Chiral two-photon Rabi model with a Stark term and a Kerr term: which of two sectors lies lower

A doublet (σz = ±1, σ₊ = σ₋† = |↑⟩⟨↓|) couples to untruncated oscillators a and b. In units of a's quantum,
H = a†a + 0.5b†b + 0.5σz + 0.5σz a†a + 0.05a†²a² + 0.2(a²σ₊ + a†²σ₋) + 0.2(b†²σ₊ + b²σ₋).
E₁ is the lowest energy among the states that H connects to |0,0,↓⟩ (no quanta in a, none in b), and E₂ the same for |1,0,↓⟩. Enclose E₂ − E₁.

Bounds, which may include a small safety margin, are rounded outwards (lower ones down, upper ones up), and pivots are rounded down. Gaps come from the printed numbers.

First sector. a²σ₊ annihilates |0,0,↓⟩, and b†²σ₊ and a†²σ₋ alternately generate |0,0,↓⟩, |0,2,↑⟩, |2,2,↓⟩, |2,4,↑⟩, |4,4,↓⟩, …. In this chain d(n) = ⟨n|H|n⟩ and β(n) = ⟨n−1|H|n⟩², counting sites from 0.
|2j,2j,↓⟩: d(2j) = 2j + 0.5(2j) − 0.5 − 0.5(2j) + 0.05(2j)(2j−1) = 0.2j² + 1.9j − 0.5, β(2j) = 0.04(2j)(2j−1).
|2j,2j+2,↑⟩: d(2j+1) = 2j + 0.5(2j+2) + 0.5 + 0.5(2j) + 0.05(2j)(2j−1) = 0.2j² + 3.9j + 1.5, β(2j+1) = 0.04(2j+2)(2j+1).
Thus d = −0.5, 1.5, 1.6, 5.6, 4.1, 10.1, 7, 15, … and β = 0, 0.08, 0.08, 0.48, 0.48, 1.2, 1.2, 2.24, ….

Second sector. a²σ₊ annihilates |1,0,↓⟩, and b†²σ₊ and a†²σ₋ alternately generate |1,0,↓⟩, |1,2,↑⟩, |3,2,↓⟩, |3,4,↑⟩, |5,4,↓⟩, ….
|2j+1,2j,↓⟩: d(2j) = (2j+1) + 0.5(2j) − 0.5 − 0.5(2j+1) + 0.05(2j+1)(2j) = 0.2j² + 2.1j, β(2j) = 0.04(2j+1)(2j).
|2j+1,2j+2,↑⟩: d(2j+1) = (2j+1) + 0.5(2j+2) + 0.5 + 0.5(2j+1) + 0.05(2j+1)(2j) = 0.2j² + 4.1j + 3, β(2j+1) = 0.04(2j+2)(2j+1).
Thus d = 0, 3, 2.3, 7.3, 5, 12, 8.1, 17.1, … and β = 0, 0.08, 0.24, 0.48, 0.8, 1.2, 1.68, 2.24, ….

In the first sector, ψ = (20, −3) has Σψ² = 409 and Σdψ² = −200 + 13.5 = −186.5, and the links subtract 2(60√0.08) ≥ 33.94, so ⟨H⟩ ≤ (−186.5 − 33.94)/409 ≤ −0.538. For any weight q > 0, a link can lower the energy by at most qψ(n)² + (β/q)ψ(n−1)², by a completed square. So H ≥ diag R, with R(n) = d(n) − q(n) − β(n+1)/q(n+1) and q(0) = 0. In the second sector, q(2j) = 0.64(2j+1) and q(2j+1) = 1.6(2j+2) give, for n ≥ 1,
R(2j) = 0.2j² + 2.1j − 0.64(2j+1) − 0.025(2j+1) = 0.2j² + 0.77j − 0.665,
R(2j+1) = 0.2j² + 4.1j + 3 − 1.6(2j+2) − 0.0625(2j+2) = 0.2j² + 0.775j − 0.325.
Beyond site 3, R(n) ≥ R(4) = 1.675 ≥ x = −0.029, so there the pivots of H − x, eliminated inwards by p(n) = d(n) − x − β(n+1)/p(n+1), are at least q(n). From q(4) = 3.2, rounding down:
p(3): 7.329 − 0.8/3.2 → 7.079
p(2): 2.329 − 0.48/7.079 → 2.261
p(1): 3.029 − 0.24/2.261 → 2.922
p(0): 0.029 − 0.08/2.922 → 0.001
All are positive, so E₂ ≥ −0.029 > −0.538 ≥ E₁.

Conversely, for E₂, ψ = (10, −1) has Σψ² = 101 and Σdψ² = 3 = 3, and the links subtract 2(10√0.08) ≥ 5.65, so ⟨H⟩ ≤ (3 − 5.65)/101 ≤ −0.026. For E₁, q(2j) = 2j and q(2j+1) = 2j+2 give
R(2j) = 0.2j² + 1.9j − 0.5 − 2j − 0.04(2j+1) = 0.2j² − 0.18j − 0.54,
R(2j+1) = 0.2j² + 3.9j + 1.5 − (2j+2) − 0.04(2j+1) = 0.2j² + 1.82j − 0.54.
Beyond site 3, R(n) ≥ R(4) = −0.1 ≥ x = −0.541, and from q(4) = 4:
p(3): 6.141 − 0.48/4 → 6.021
p(2): 2.141 − 0.48/6.021 → 2.061
p(1): 2.041 − 0.08/2.061 → 2.002
p(0): 0.041 − 0.08/2.002 → 0.001
Hence 0.509 ≤ E₂ − E₁ ≤ −0.026 + 0.541 = 0.515.

With more digits, and the two gaps' sum relative to the splitting of about 0.513:
last site kept | E₁ | E₂ | both gaps/splitting | decided | time
1 | [−0.54001, −0.53923] | [−0.0276, −0.0264] | 0.0039 | yes | 7 ms
2 | [−0.539993, −0.539948] | [−0.027390, −0.027357] | 1.5e-4 | yes | 7 ms
3 | [−0.53997708, −0.53997650] | [−0.0273863, −0.0273852] | 3.3e-6 | yes | 6 ms
So 0.5125902 ≤ E₂ − E₁ ≤ 0.5125919 from the last row, against 0.5 without the coupling. The last row's upper states have ⟨a†a⟩ ≈ 7.46e-4, ⟨b†b⟩ ≈ 0.0399 and ⟨σz⟩ ≈ −0.961, against ⟨a†a⟩ ≈ 1.00, ⟨b†b⟩ ≈ 0.0195 and ⟨σz⟩ ≈ −0.981 (uncertified).

With the couplings scaled by λ:
λ | E₂ − E₁
0.25 | [0.500, 0.501]
0.5 | [0.503, 0.504]
0.75 | [0.507, 0.508]
1 | [0.512, 0.513]
1.25 | [0.519, 0.520]
1.5 | [0.526, 0.527]
2 | [0.540, 0.541]